Bound states of a waveguide dead end with one lead

· A · B · · · ·
C D E F G · · ·
H I J K L M N O
· P Q · · · · ↓

The lettered columns are 2, 2, 1, 1, 2, 2, 1 and 2 wide, and the rows, from the top, 2, 2, 1 and 2 high. The arrow continues its row or column to infinity. With hard walls, bound the eigenvalues λₙ of −∇² below the continuum.

Bounds are rounded outwards (lower ones down, upper ones up). Gaps and binding energies come from the printed numbers.

The lead is 2 wide, so the continuum's edge is π²/4 = 2.467401. Cutting off the lead and separating these pieces, with Neumann conditions on all sides that aren't entirely wall, can only lower any level that lies below the edge:

piece | size | hard on | levels/π²
A | 2×2 | left, right, top | too high: (1/2)² + (1/4)² = 5/16
B | 1×2 | left, right, top | too high: 1 + (1/4)² = 17/16
CDEFG | 8×2 | left, right | (1/8)² + 0 = 1/64; (1/4)² + 0 = 1/16; (3/8)² + 0 = 9/64; too high: (1/2)² + 0 = 1/4
H | 2×1 | left, bottom | too high: (1/4)² + (1/2)² = 5/16
IJPQ | 3×3 | bottom | 0 + (1/6)² = 1/36; (1/3)² + (1/6)² = 5/36; too high: 0 + (1/2)² = 1/4
KL | 3×1 | bottom | too high: 0 + (1/2)² = 1/4
MNO | 5×1 | right, top | too high: (1/10)² + (1/2)² = 13/50

With five values below 1/4, at most five levels lie there. Hard walls around CDEFGHIJKL (8×3, with 73/576 and 25/144) prove at least two.

Cut each lead off. A hard wall at the cut raises the levels. A Robin wall with the coefficient κ = √(t − ε), where t is that lead's threshold, can only lower any level that lies below the energy ε. With ε at the edge, finite elements (Lehmann–Goerisch from below, Ritz from above) bracket the count:

lead kept, in widths | Robin levels ≥ | hard levels ≤ | count | time
0 | 0.8605, 1.569, 1.990, 2.450, 3.104 | 0.8606, 1.570, 1.991, 2.451, 3.106 | 4 | 0.5 s
1/2 | 0.8605, 1.569, 1.990, 2.450, 3.013 | 0.8606, 1.570, 1.991, 2.451, 3.106 | 4 | 0.5 s
3/2 | 0.8605, 1.569, 1.990, 2.450, 2.611 | 0.8606, 1.570, 1.991, 2.451, 3.048 | 4 | 0.4 s

Putting ε at each level gives the lower bounds below, and trial tails that decay at the rate κ give the upper ones. Binding is the edge minus the upper bound.

n | κ | lower | upper | binding/edge | gap/binding
1 | 1.267 | 0.860533 | 0.860541 | 65.1% | 0.00050%
2 | 0.9475 | 1.56932 | 1.56934 | 36.4% | 0.0022%
3 | 0.6904 | 1.99056 | 1.99059 | 19.3% | 0.0063%
4 | 0.1291 | 2.450649 | 2.450715 | 0.68% | 0.40%

So exactly four levels lie below the edge. The maps give the trial probabilities in percent (uncertified), with the sign of ψ, or ± where both signs matter.

n = 1, with under 1% in the lead:
 ·  1  · <1  ·  ·  ·  ·
 5 35 13  6  2  ·  ·  ·
 1 19  7  2 <1 <1 <1 <1
 ·  7  2  ·  ·  ·  ·  ·

n = 2, with under 1% in the lead:
  ·  −1   ·  <1   ·   ·   ·   ·
−11 −12  +8 +24 +23   ·   ·   ·
 −3  −4  +2  +5  +6  <1  <1  <1
  ·  −1  <1   ·   ·   ·   ·   ·

n = 3, with under 1% in the lead:
  ·  −3   ·  <1   ·   ·   ·   ·
−13 −15  ±1  −2  −5   ·   ·   ·
 −2 +12  +5  <1  −1  <1  <1  <1
  · +32  +9   ·   ·   ·   ·   ·

n = 4, with under 1% in the lead:
  ·  −5   ·  <1   ·   ·   ·   ·
+19 ±21 −11  ±2 +17   ·   ·   ·
 +7  ±4  −1  <1  +5  <1  <1  <1
  ·  +7  +1   ·   ·   ·   ·   ·